Sums of squares for the gap of a qutrit chain with a matrix-product ground state

On an infinite chain with the states |0⟩, |1⟩, |2⟩, Ω has amplitudes ⋯A(s₁)A(s₂)⋯, where
A(0) = [[1,0,0], [0,1,0], [0,0,0]]
A(1) = [[0,0,0], [2,0,0], [0,1,0]]
A(2) = [[0,1,0], [0,0,−2], [0,0,0]]
In H = Σhᵢ, each h projects 3 adjacent sites on the kernel of their density matrix in Ω. Bound the bulk gap Δ.

All bounds are rounded outwards (lower ones down, upper ones up). The percentage width comes from the printed bounds, as does the percentage after “at least”, which is rounded down.

The entries of A(s₁)A(s₂)A(s₃) give the 3-site states that occur in Ω:
(1,1): |000⟩ + 2|021⟩ + 2|201⟩ + 2|210⟩
(1,2): |002⟩ + |020⟩ + |200⟩ + 2|212⟩ − 2|221⟩
(1,3): −2|022⟩ − 2|202⟩
(2,1): 2|001⟩ + 2|010⟩ + 2|100⟩ + 4|121⟩ − 4|211⟩
(2,2): |000⟩ + 2|012⟩ − 2|021⟩ + 2|102⟩ + 2|120⟩ − 2|210⟩
(2,3): −2|002⟩ − 4|122⟩ + 4|212⟩
(3,1): 2|101⟩ + 2|110⟩
(3,2): |100⟩ + 2|112⟩ − 2|121⟩
(3,3): −2|102⟩
They span 9 of 27 dimensions. Products of length 2 span all 3×3 matrices and 3 sites have exactly 9 zero-energy states. So on any longer stretch those differ only by their end indices, and Ω is the infinite chain's only one. The range of h, split into the parts P that it does not mix, is the orthogonal complement, spanned by these orthogonal vectors (squared norms in brackets):
P₁: φ₁ = |011⟩ (1); φ₂ = |111⟩ (1); φ₃ = |220⟩ (1); φ₄ = |222⟩ (1)
P₂: φ₅ = |012⟩ − |120⟩ (2); φ₆ = |021⟩ − |210⟩ (2); φ₇ = |012⟩ + |021⟩ + |120⟩ − 2|201⟩ + |210⟩ (8); φ₈ = 16|000⟩ − 5|012⟩ − |021⟩ − 5|120⟩ − 6|201⟩ − |210⟩ (344)
P₃: φ₉ = |001⟩ − |010⟩ (2); φ₁₀ = |001⟩ + |010⟩ + |211⟩ (3); φ₁₁ = 2|100⟩ − 2|112⟩ − |121⟩ (9); φ₁₂ = |001⟩ + |010⟩ − 2|100⟩ − |112⟩ − 2|121⟩ − 2|211⟩ (15)
P₄: φ₁₃ = |020⟩ − |200⟩ (2); φ₁₄ = |020⟩ + |200⟩ + |221⟩ (3); φ₁₅ = 2|002⟩ − 2|122⟩ − |212⟩ (9); φ₁₆ = 2|002⟩ − |020⟩ + |122⟩ − |200⟩ + 2|212⟩ + 2|221⟩ (15)
P₅: φ₁₇ = |022⟩ − |202⟩ (2)
P₆: φ₁₈ = |101⟩ − |110⟩ (2)

The transfer map E(X) = ΣA(s)XA(s)ᵀ is [[1,1,0], [4,1,4], [0,1,0]] on X₁₁,X₂₂,X₃₃, [[1,−2], [2,0]] on X₁₂,X₂₃ (likewise transposed) and 0 on X₁₃ (likewise transposed). From x²(x² − x + 4)²(x³ − 2x² − 7x + 4) = 0 its top eigenvalue is λ = 3.626, with left eigenvector L = diag(1, 0.6565, 0.7242) and right R = diag(1, 2.626, 0.7242). The next in modulus is −2.14, so the correlation length is 1.90.

Upper bound. Superpose, with phases zˣ = e^(ikx), the states in which site x has B in place of A, where B(0) = 0, B(1) = 2e₂₁ − 3e₃₂, B(2) = −e₁₂ in matrix units eᵢⱼ. A term of H feels only the copies with B under it, and each φ with N ≠ 0 contributes (from unrounded λ, L and R, here and below):
φ | N = ⟨φ|BAA + zABA + z²AAB⟩ | tr(N†LNR)/‖φ‖²
φ₅ | (−2+4z−2z²)e₂₂ | 20.691 − 27.588 cos k + 6.8969 cos 2k
φ₆ | (2−4z+2z²)e₁₁ + (−6z+6z²)e₂₂ | 74.072 − 78.072 cos k + 4.0000 cos 2k
φ₇ | (2−2z²)e₁₁ + (2+6z+4z²)e₂₂ | 13.070 + 15.518 cos k + 2.4485 cos 2k
φ₈ | (14−14z²)e₁₁ + (−10−6z+4z²)e₂₂ | 1.9014 + 0.36089 cos k − 1.5405 cos 2k
φ₉ | (−2z+2z²)e₂₁ | 2.6262 − 2.6262 cos k
φ₁₀ | (14z−2z²)e₂₁ | 43.770 − 12.256 cos k
φ₁₁ | (4z−4z²)e₂₁ + (−4z−2z²)e₃₂ | 6.5610 + 1.0469 cos k
φ₁₂ | (−12−14z+2z²)e₂₁ + (−2z−10z²)e₃₂ | 28.244 + 17.328 cos k − 2.1010 cos 2k
φ₁₃ | (1−z)e₁₂ | 2.6262 − 2.6262 cos k
φ₁₄ | (1−z+6z²)e₁₂ | 33.265 − 12.256 cos k + 10.505 cos 2k
φ₁₅ | (2−2z)e₁₂ + (8+4z)e₂₃ | 6.5610 + 1.0469 cos k
φ₁₆ | (1+5z+6z²)e₁₂ + (−4−20z)e₂₃ | 24.042 + 17.328 cos k + 2.1010 cos 2k
φ₁₇ | (−2+2z)e₁₃ | 2.8969 − 2.8969 cos k
φ₁₈ | (−2z+2z²)e₃₁ | 2.8969 − 2.8969 cos k
The sum 263.2 − 88.59 cos k + 22.31 cos 2k, over λ³tr(LR) = 154.9, is the energy per site: 2.415 at k = π. Less their component −0.484 along Ω, copies 0,1,2,3 sites apart overlap by 1.66, −0.693, 0.567, −0.313, and the Fourier sum of all overlaps is the squared norm per site, 5.726. So Δ ≤ 0.422. The single mode Σₓe^(ikx)(Oₓ − ⟨O⟩)Ω with O = |1⟩⟨0| and k = π/3 gives 0.871. Optimizing B on 1, 2, 3, 4 sites (18, 54, 162, 486 parameters, 2 s) gives Δ ≤ 0.422, 0.405, 0.400, 0.396 at k = π.

A short certificate, checked exactly, is M = 0.25{h₁,h₂} + 0.5{h₂,h₃} + 0.25{h₃,h₄} + 0.5{h₁,h₃} + 0.5{h₂,h₄} + {h₁,h₄} + ΣᵢΣ_P aᵢ(P) Pᵢ ≥ 0, where h = ΣP:
P | a₁, a₂, a₃, a₄ | 1 − Σa
P₁ | 0.15, 0.27, 0.27, 0.19 | 0.12
P₂ | 0.3, 0.2, 0.15, 0.23 | 0.12
P₃ | 0.15, 0.3, 0.25, 0.18 | 0.12
P₄ | 0.2, 0.26, 0.28, 0.14 | 0.12
P₅ | 0, 0.2, 0.4, 0.28 | 0.12
P₆ | 0.3, 0.4, 0.2, −0.02 | 0.12
The anticommutators have total weight 1 at each distance up to 3, as in H², and farther terms commute and have products ≥ 0. So the translates of M add up to at most H² − 0.12H, and Δ ≥ 0.12.

Lower bounds. Let εₘ be the least nonzero level of m consecutive terms with open ends. Terms more than 2 apart commute, so their products are ≥ 0, and ‖h‖ ≤ 1. Squaring the block and adding its translates, as Knabe did, then gives Δ ≥ (mεₘ − 2²)/(m − 2), which no length below makes positive. More flexibly, a semidefinite program makes Σᵢⱼhᵢhⱼ/(m − |i − j|) − γΣhᵢ/m + Y⊗1 − 1⊗Y ≥ 0 on the block, where Y acts on the excited states of m − 1 terms, within each class of strings that they connect. Over all translates Y cancels and only distant products are missing, so H² ≥ γH and Δ ≥ γ.
m | largest matrix | εₘ ≥ | unknowns in Y | γ | seconds
3 | 51 | 0.4840 | 452 | 0.150 | 0.2
4 | 141 | 0.3844 | 4202 | 0.283 | 17
5 | 393 | 0.4271 | – | not run | 0.5

What mattered at m = 3. Each version of that inequality is limited by a worst block state (uncertified), whose products at distance 0, 1, … add up to about the best γ, in units of its energy. With Y = 0 it has 47.6, 4.8, 47.6% of its energy on successive terms (averaged over degenerate states), whereas Y forces equal shares.
version | % of its energy in the leading parts of h | products by distance | γ
Y = 0 | P₂: 29, P₃: 27, P₄: 27, P₁: 16, the rest: 1 | 1.000, −0.044, −1.162 | none
full | P₂: 29, P₃: 24, P₄: 24, P₁: 20, the rest: 3 | 1.000, −0.099, −0.751 | 0.150
The best trial state puts 3, 55, 20, 20, 1, 1% of its energy in P₁, P₂, P₃, P₄, P₅, P₆.

So 0.283 ≤ Δ ≤ 0.396, a width of 29% of the upper bound. The level ε₅ exceeds Δ by at least 7.8%. A ring of 9 sites has gap 0.400 (uncertified), but these bounds are for the infinite chain.